A donor in a parabolic dot

The confinement has ω_x = 0.25, ω_y = 1 and ω_z = 2. In effective atomic units and without spin, H = ½p² + 0.03125x² + ½y² + 2z² − 1/r. Enclose E, the lowest level with odd parity under x → −x, even parity under y → −y and odd parity under z → −z, in the 3D continuum.

Bounds, including intermediate ones, are rounded outwards (lower ones down, upper ones up). Gaps and percentages come from the printed numbers.

Expanded, H = H₀ − 1/r with H₀ = ½p² + 0.03125x² + ½y² + 2z². Its normal modes have Ω = 0.25 along x, with one quantum of 0.25 for the odd parity; Ω = 1 along y; Ω = 2 along z, with one quantum of 2 for the odd parity. So its spectrum in the sector starts at E₀ = 3.875.

Dropping the harmonic terms leaves the Coulomb level n = 3, so E ≥ −1/18. Giving 0.08p² to the attraction puts its level n = 3 at −(1/18)/0.16. Then H₀ − 0.08p² starts at 3.875·√0.84 ≥ 3.5514. Together, E ≥ 3.2041. From above, the trial function r² e^(−λr) with nℓ, abs(m) = 3d, 1 has ⟨H⟩ = 0.5λ² − (1/3)λ + 13.1875/λ², and λ = 2.4 gives E ≤ 4.3695.

To prove E ≥ ε, show that H − ε has no negative eigenvalue. For a share t of the kinetic energy, write H − ε = [t(p² + λ²)/2 − 1/r] + W. The bracket is diagonal in the Sturmians, which are Coulomb functions with the common exponent λ and ⟨1/r⟩ = 1. Its entries are tλn − 1, with n = radial nodes + ℓ + 1, so only the first few are negative. If W ≥ 0, then W ≥ WP(PWP)⁻¹PW for any projector P (Aronszajn), and with P on a few Sturmians that leaves a finite matrix. For one function φ, with w = ⟨s, Wφ⟩ on each Sturmian s, the determinant changes sign, so that one negative eigenvalue is lifted, if ⟨φ, Wφ⟩ + Σw²/(tλn − 1) < 0. Sturmians left out of a table have w = 0.

Take t = 0.116, λ = 2.5 and ε = 3.28. Then H₀ − 0.058p² starts at 3.875·√0.884 ≥ 3.6433. That is at least ε + tλ²/2 = 3.6425, so W ≥ 0. For the single Sturmian φ with nℓ, abs(m) = 3d, 1,
  Wφ = [6.63/r − 6.405 + 0.03125x² + ½y² + 2z²]φ.
The table has each operator's element between s and φ at λ = 1. By scaling, w is their sum with the weights −6.405/2.5 = −2.562, 0.03125/2.5³ = 0.002, 0.5/2.5³ = 0.032 and 2/2.5³ = 0.128, plus 6.63 for s = φ.
s (nℓ, abs(m)) | overlap | x² | y² | z² | w | tλn − 1 | w²/(tλn − 1)
3d, 1 | 3 | 18 | 6 | 18 | 1.476 | −0.13 | −16.76
4d, 1 | −√6/2 | −9√6 | −3√6 | −9√6 | 0.03674 | 0.16 | 0.0084
5d, 1 | 0 | 18√21/7 | 6√21/7 | 18√21/7 | 1.658 | 0.45 | 6.109
5g, 3 | 0 | 15√2/2 | −15√2/2 | 0 | −0.3182 | 0.45 | 0.2250
5g, 1 | 0 | −45√14/14 | −15√14/14 | 30√14/7 | 1.900 | 0.45 | 8.022
6d, 1 | 0 | −9√14/14 | −3√14/14 | −9√14/14 | −0.3384 | 0.74 | 0.1547
6g, 3 | 0 | −3√5/2 | 3√5/2 | 0 | 0.1006 | 0.74 | 0.014
6g, 1 | 0 | 9√35/14 | 3√35/14 | −6√35/7 | −0.6009 | 0.74 | 0.4879
The last column and ⟨φ, Wφ⟩ = 1.476 add up to −0.26 < 0. That lifts the bracket's only negative entry, so E ≥ 3.28.

Now P takes all Sturmians with n ≤ N. The upper bound is Rayleigh–Ritz's in the same shells, with its own λ, and both are checked in interval arithmetic.
N | functions | λ | t | lower | upper | gap/binding | seconds, given λ
3 | 1 | 2.7 | 0.105 | 3.28 | 4.37 | 2.2 | 0.01
4 | 2 | 3.5 | 0.072 | 3.291 | 4.18 | 1.8 | 0.01
5 | 5 | 2.9 | 0.087 | 3.336 | 3.68 | 0.70 | 0.01
7 | 14 | 2.9 | 0.083 | 3.359 | 3.483 | 0.25 | 0.01
9 | 30 | 4 | 0.0503 | 3.373 | 3.423 | 0.10 | 0.02
12 | 70 | 3 | 0.076 | 3.3827 | 3.396 | 0.027 | 0.02
16 | 168 | 4 | 0.0492 | 3.38487 | 3.38613 | 0.0026 | 0.1
22 | 440 | 4 | 0.04917 | 3.385144 | 3.385174 | 6.1e-5 | 1
The binding energy obeys 0.489826 ≤ E₀ − E ≤ 0.489856, and relative gaps use its lower end. The earlier lower bounds fall short of the best upper one by 702% (free atom), 37% (shared kinetic energy) and 21% (one-function projection).

Keeping only the lowest angular momenta, at N = 16 and the same λ, with t searched afresh:
max ℓ | its weight in ψ at N = 22 (uncertified) | lower | upper
2 | 0.6244 | 3.286 | 4.09
4 | 0.2661 | 3.348 | 3.62
6 | 0.0806 | 3.372 | 3.467
8 | 0.0216 | 3.3806 | 3.415
10 | 0.0055 | 3.3835 | 3.3951

The best Ritz function's moments (uncertified), with the first trial's in brackets, are ⟨1/r⟩ ≈ 0.534 (0.800), ⟨x²⟩ ≈ 3.89 (1.04), ⟨y²⟩ ≈ 0.469 (0.347) and ⟨z²⟩ ≈ 0.735 (1.04).

Varying a factor on the confining frequencies:
factor | E₀ | binding at least | at most
0.3 | 1.1625 | 0.28815 | 0.28817
0.7 | 2.7125 | 0.41703 | 0.41709
1 | 3.875 | 0.48982 | 0.48986
1.4 | 5.425 | 0.57132 | 0.57152

The sector's lowest level of H + gz² is concave in g, and its slope is the mean ⟨z²⟩. So the chords between lower bounds at ±g and E ≤ 3.385174 enclose that mean.
g | lower at g | lower at −g | mean ≥ | ≤
0.009 | 3.391746 | 3.378518 | 0.7302 | 0.7396
0.0009 | 3.385806 | 3.384482 | 0.702 | 0.769
0.00009 | 3.385210 | 3.385078 | 0.40 | 1.07